Effective mass along ∇y from the ground state's density, in a face-centred orthorhombic lattice with space group Fddd

In the infinite continuum, H = −∇² + (∇²√ρ)/√ρ has ground state √ρ, where

ρ = 1 − 0.25 C₁ − 0.25 C₂
C₁ = sin(x + y) sin z + cos(x − y) cos z
C₂ = sin 2x sin 2y

The coordinates are the phases of the reciprocal basis vectors, in which ∇² = ∂x² + 1.5∂y² + 2∂z². For small k along ∇y the lowest band is φ|k|². Bound φ = m/m*, which is also a mean-field condensate's superfluid fraction at this density.

Bounds are rounded outwards (lower ones down, upper ones up). Percentages come from the printed numbers.

For periodic u, the state √ρ exp(iκ(y + u)) has energy κ²J, where J = ⟨ρ|∇(y + u)|²⟩ is a mean over the cell. The best u is exact to order κ², so φ = min J/1.5. Subdividing the cell proves 0.39 ≤ ρ ≤ 1.32, so φ ≥ 0.39. By Cauchy–Schwarz, any conserved current also gives a lower bound. A uniform one gives φ ≥ 1/⟨1/ρ⟩ ≥ 0.94, and straight streamlines (Leggett) the mean of each line's harmonic mean, φ ≥ 0.94. At fixed y, ρ averages to 1, so no u(y) improves on φ ≤ 1.

Any u has a residual r = ∇·ρ∇(y + u), and correcting it would lower J by exactly ⟨r (−∇·ρ∇)⁻¹ r⟩. Replacing ρ there by its extremes puts the minimum between J − R/0.39 and J − R/1.32, where R = ⟨r (−∇²)⁻¹ r⟩. These nine waves are needed, with −∇²f = tf:

wave | t | mean square
f₁ = cos(x + y) sin z + sin(x − y) cos z | 4.5 | 1/2
f₂ = sin 2x cos 2y | 10 | 1/4
f₃ = sin(3x + y) cos z − cos(3x − y) sin z | 12.5 | 1/2
f₄ = cos 2y sin 2z | 14 | 1/4
f₅ = sin(x + 3y) cos z + cos(x − 3y) sin z | 16.5 | 1/2
f₆ = cos 2x sin 2y cos 2z | 18 | 1/8
f₇ = sin 4y | 24 | 1/2
f₈ = cos(3x + 3y) sin z − sin(3x − 3y) cos z | 24.5 | 1/2
f₉ = cos 4x sin 4y | 40 | 1/4

∇y·∇C₁ = 1.5 f₁ and ∇y·∇C₂ = 3 f₂. So u = 0 has r = −0.375 f₁ − 0.75 f₂ and R = 0.375²×(1/2)/4.5 + 0.75²×(1/4)/10 ≈ 0.02969, giving 0.949 ≤ φ ≤ 0.986. Next vary u in f₁ and f₂.

−∇·(C₁∇f₁) = (5/2) f₂ + (7/2) f₄ − (9/2) f₆
−∇·(C₂∇f₁) = (1/8) f₁ − (7/8) f₃ + (11/8) f₅ − (19/8) f₈
−∇·(C₁∇f₂) = (5/4) f₁ + (9/4) f₃ + (11/4) f₅ − (15/4) f₈
−∇·(C₂∇f₂) = 3 f₇ − 5 f₉

With coefficients c₁ and c₂, J = 1.5 + 0.375 c₁ + 0.375 c₂ + 2.234375 c₁² − 0.3125 c₁c₂ + 2.5 c₂². Near its minimum, u = −0.09 f₁ − 0.081 f₂ has J ≈ 1.46810 and
r = 0.001875 f₁ + 0.00375 f₂ − 0.025875 f₃ − 0.07875 f₄ − 0.086625 f₅ + 0.10125 f₆ − 0.06075 f₇ + 0.129375 f₈ + 0.10125 f₉.
Then R ≈ 0.000919 (its largest parts being 37% from f₈, 25% from f₅ and 12% from f₄), so 0.9771 ≤ φ ≤ 0.9783. The best u has the symmetry of ∇y·∇ρ, and all such waves up to a cutoff give:

symmetrized waves in u | J/1.5 ≤ | φ ≥ | φ ≤ | width/(1 − φ) | time
2 with t ≤ 10 | 0.9788 | 0.9771 | 0.9783 | 5.5% | 3 ms
5 with t ≤ 16.5 | 0.97847 | 0.97746 | 0.97817 | 3.2% | 0.8 ms
12 with t ≤ 28.5 | 0.97811 | 0.97788 | 0.97804 | 0.73% | 0.9 ms
28 with t ≤ 52.5 | 0.978011 | 0.977990 | 0.978005 | 0.068% | 0.9 ms
63 with t ≤ 88.5 | 0.9780020 | 0.9779998 | 0.9780014 | 0.0073% | 1 ms
139 with t ≤ 150 | 0.97800098 | 0.97800093 | 0.97800097 | 0.00018% | 32 ms

So 1.02249387 ≤ m*/m ≤ 1.02249392. Second order in ρ − 1 gives 1 − 0.02969/1.5, which is provably too high, by about 10% of 1 − φ. Along ∇x, φ lies in [0.9853, 0.9854], so that direction is lighter. Along ∇z, φ lies in [0.9858, 0.9859], so that direction is lighter.

Changing the modulation gives:

ρ | second order | certified φ
1 − 0.125 C₁ − 0.125 C₂ | 0.9951 | [0.9948, 0.9949]
1 + 0.125 C₁ + 0.125 C₂ | 0.9951 | [0.9951, 0.9952]
1 − 0.25 C₂ | 0.9906 | [0.9905, 0.9906]
1 − 0.25 C₁ | 0.9896 | [0.9894, 0.9895]